Bounds from closed walks for the Hubbard model on a chain with four-rings and five sites per cell at n = 1

Spin-½ electrons move on an infinite one-dimensional lattice with sites A, B, C, D and E in each cell. Each cell's bonds, with the far end's cell offset in brackets, are of three types:
  α: A–D
  β: B–C, C–E, C–B(1), C–E(1)
  γ: C–D
Coordination numbers are 1 for A, 2 for B, D and E, and 5 for C.

  H = −Σ_bonds t T_ij + Σ_sites U d_i,

with T_ij = Σ_σ (c†_iσ c_jσ + h.c.), n_i = n_i↑ + n_i↓ and d_i = n_i↑ n_i↓. Here t = 1 and U = 8. There is n = 1 electron per site, and e is the ground-state energy per site. What do closed walks prove about e and ⟨d⟩?

Bounds are rounded outwards (lower ones down, upper ones up). Gaps come from the printed bounds, as does the percentage after “at least”, which is rounded down.

The Langer–Mattis bound. The lattice is bipartite, with A and C on one side and B, D and E on the other, so averaging over particle–hole conjugation makes every ⟨n_iσ⟩ = ½. Then b_iσ = (2n_i,−σ − 1)c_iσ has {b, b†} = 1 and ⟨{c, b†}⟩ = 0, so c and b obey Pauli's principle as two orbitals would. Since d = (c†b + b†c)/4 + n_σ/2, H is quadratic in them apart from U/4 per site, and a level ε of the hopping matrix gives the block [[ε, 1], [1, 0]] for each spin. Filling the negative levels gives
  e ≥ 2 − avg √(ε² + 4),
where avg is the mean over that matrix's spectrum. The Fermi sea in a staggered magnetic field ±Δ has ⟨d_i⟩ = ¼ − m_i², m_i being its staggered shift of ⟨n_i↑⟩. With |U|m² ≥ 2Δm − Δ²/|U|,
  e ≤ 2 + Δ²/8 − avg √(ε² + Δ²).

At wave number k the levels solve ε⁵ − (6 + 4 cos k)ε³ + (4 + 4 cos k)ε = 0. Let w count the walks of j steps to each site. Then Σw², averaged over the start, is M_2j = avg ε^2j.
  From A, by j:
    1: 1 on D. Σw² = 1.
    2: 1 on A, C. Σw² = 2.
    3: 2 on D; 1 on B, E, B(1), E(1). Σw² = 8.
    4: 6 on C; 2 on C(−1), A, C(1). Σw² = 48.
    5: 8 on B, D, E, B(1), E(1); 2 on B(−1), D(−1), E(−1), D(1), B(2), E(2). Σw² = 344.
    6: 40 on C; 22 on C(−1), C(1); 8 on A; 4 on C(−2), C(2); 2 on A(−1), A(1). Σw² = 2672.
  From B (and likewise E), by j:
    1: 1 on C(−1), C. Σw² = 2.
    2: 2 on B, E; 1 on B(−1), D(−1), E(−1), D, B(1), E(1). Σw² = 14.
    3: 7 on C(−1), C; 2 on C(−2), C(1); 1 on A(−1), A. Σw² = 108.
    4: 14 on B, E; 9 on B(−1), E(−1), B(1), E(1); 8 on D(−1), D; 2 on B(−2), D(−2), E(−2), D(1), B(2), E(2). Σw² = 868.
    5: 54 on C(−1), C; 24 on C(−2), C(1); 8 on A(−1), A; 4 on C(−3), C(2); 2 on A(−2), A(1). Σw² = 7152.
  From C, by j:
    1: 1 on B, D, E, B(1), E(1). Σw² = 5.
    2: 5 on C; 2 on C(−1), C(1); 1 on A. Σw² = 34.
    3: 7 on B, E, B(1), E(1); 6 on D; 2 on B(−1), D(−1), E(−1), D(1), B(2), E(2). Σw² = 256.
    4: 34 on C; 20 on C(−1), C(1); 6 on A; 4 on C(−2), C(2); 2 on A(−1), A(1). Σw² = 2032.
    5: 54 on B, E, B(1), E(1); 40 on D; 24 on B(−1), E(−1), B(2), E(2); 22 on D(−1), D(1); 4 on B(−2), D(−2), E(−2), D(2), B(3), E(3). Σw² = 16632.
  From D, by j:
    1: 1 on A, C. Σw² = 2.
    2: 2 on D; 1 on B, E, B(1), E(1). Σw² = 8.
    3: 6 on C; 2 on C(−1), A, C(1). Σw² = 48.
    4: 8 on B, D, E, B(1), E(1); 2 on B(−1), D(−1), E(−1), D(1), B(2), E(2). Σw² = 344.
    5: 40 on C; 22 on C(−1), C(1); 8 on A; 4 on C(−2), C(2); 2 on A(−1), A(1). Σw² = 2672.
    6: 62 on B, E, B(1), E(1); 48 on D; 26 on B(−1), E(−1), B(2), E(2); 24 on D(−1), D(1); 4 on B(−2), D(−2), E(−2), D(2), B(3), E(3). Σw² = 21632.
Carried on to j = 6, this gives M_2 = (1 + 2 × 2 + 5 + 2)/5 = 2.4, M_4 = (2 + 2 × 14 + 34 + 8)/5 = 14.4, M_6 = (8 + 2 × 108 + 256 + 48)/5 = 105.6, M_8 = (48 + 2 × 868 + 2032 + 344)/5 = 832, M_10 = 6790.4 and M_12 = 56601.6.

In x = ε², the square root has negative even derivatives and positive odd ones. So Gauss's quadrature overestimates its mean, and Radau's, with an extra node at x = 0, underestimates it.
  One Gauss node, at M_2: e ≥ 2 − √(2.4 + 4) ≥ −0.5299.
  One Radau node, at M_4/M_2 = 6 with weight M_2²/M_4 = 0.4, and Δ = 3.7: 2 + 1.71125 − (0.6) × 3.7 − (0.4)√(6 + 13.69) gives e ≤ −0.2836.
More nodes are zeros of the orthogonal polynomials P_(j+1) = εP_j − a_j P_(j−1), with a_j = 2.4, 3.6, 20/9, 19/9, 44/19, 5953/2508. Each sum is of weight × square root, and its bound is certified from unrounded values.
  Gauss, to M_6: 9x² − 74x + 48 = 0 at 0.70995 and 7.51227; 0.75155 × 2.17024 + 0.24845 × 3.39297 ≈ 2.47403, so e ≥ −0.4741.
  Radau, to M_8, Δ = 3.7: 3x² − 31x + 54 = 0 at 2.21803 and 8.11530; 0.42222 × 3.70000 + 0.38812 × 3.98849 + 0.18966 × 4.66961 ≈ 3.99586, so e ≤ −0.2846.
  Gauss, to M_10: 171x³ − 2163x² + 6334x − 2112 = 0 at 0.38169, 3.83940 and 8.42803; 0.62241 × 2.09325 + 0.22226 × 2.79989 + 0.15533 × 3.52534 ≈ 2.47275, so e ≥ −0.4728.
  Radau, to M_12, Δ = 3.7: 132x³ − 1983x² + 8127x − 7270 = 0 at 1.23736, 5.16111 and 8.62426; 0.32754 × 3.70000 + 0.38803 × 3.86359 + 0.15394 × 4.34179 + 0.13049 × 4.72380 ≈ 3.99587, so e ≤ −0.2846.
Walks of 16, 24 or 32 steps give −0.4727 ≤ e ≤ −0.2846, in <0.1 s. By Radau's rule the lower formula is at most −0.4726.

Anderson's bound instead spreads one cell of H − μN over equivalent terms of an operator h on the sites A0 C0 D0 B1 C1 E1, numbered from 1, and takes its lowest level over all particle numbers. Sites are named by position, so B1 is site B of cell 1. The best weights, at μ = 4, round to
  h = −T_13 − 2.62(T_24 + T_26)/2 − 1.38(T_45 + T_56)/2 − T_23 + 8 d_1 + 16(d_4 + d_6)/2 + 8.62 d_2 − 0.62 d_5 + 8 d_3 − 4 n_1 − 8(n_4 + n_6)/2 − 4.31 n_2 + 0.31 n_5 − 4 n_3.
With 0, 1, 2, … electrons the lowest levels are about 0.00, −6.37, −11.67, −16.11, −19.59, −22.274, −22.273, −22.274, −19.59, −16.11, −11.67, −6.37, 0.00. The proved minimum gives e ≥ [−22.2739 + 4 × 5]/5 ≥ −0.4548. A separate certificate, not shown, has less rounded coefficients, and its own minimum over all particle numbers gives −0.4546.
Below, U varies, and the best bounds' gap is relative to |upper bound|.
U | Langer–Mattis | cluster | upper bound | gap
2 | −0.8887 | −0.9498 | −0.7640 | 16%
4 | −0.6955 | −0.7122 | −0.5044 | 38%
8 | −0.4727 | −0.4546 | −0.2846 | 60%
16 | −0.2769 | −0.2534 | −0.1478 | 71%
32 | −0.1467 | −0.1313 | −0.0747 | 76%
The cluster is better at U = 8, 16 and 32. At large U the two formulas tend to −4.8/|U| and −2.4/|U|.

At U = 8, a matrix-product state of bond dimension 100 improves the upper bound to −0.3506, so at least 35% of the gap between the two 32-step bounds lies on the upper side. Thus −0.4546 ≤ e ≤ −0.3506. The lower bound comes from the separate certificate for the cluster. Since e is concave in U with slope ⟨d⟩, the chord to U = 16 gives ⟨d⟩ ≥ (−0.2534 + 0.3506)/8 ≥ 0.012, and that to U = 4 gives ⟨d⟩ ≤ (−0.3506 + 0.6955)/4 ≤ 0.087. Uncertified, the lower formula's slope is 0.040, and the best trial state has 0.038.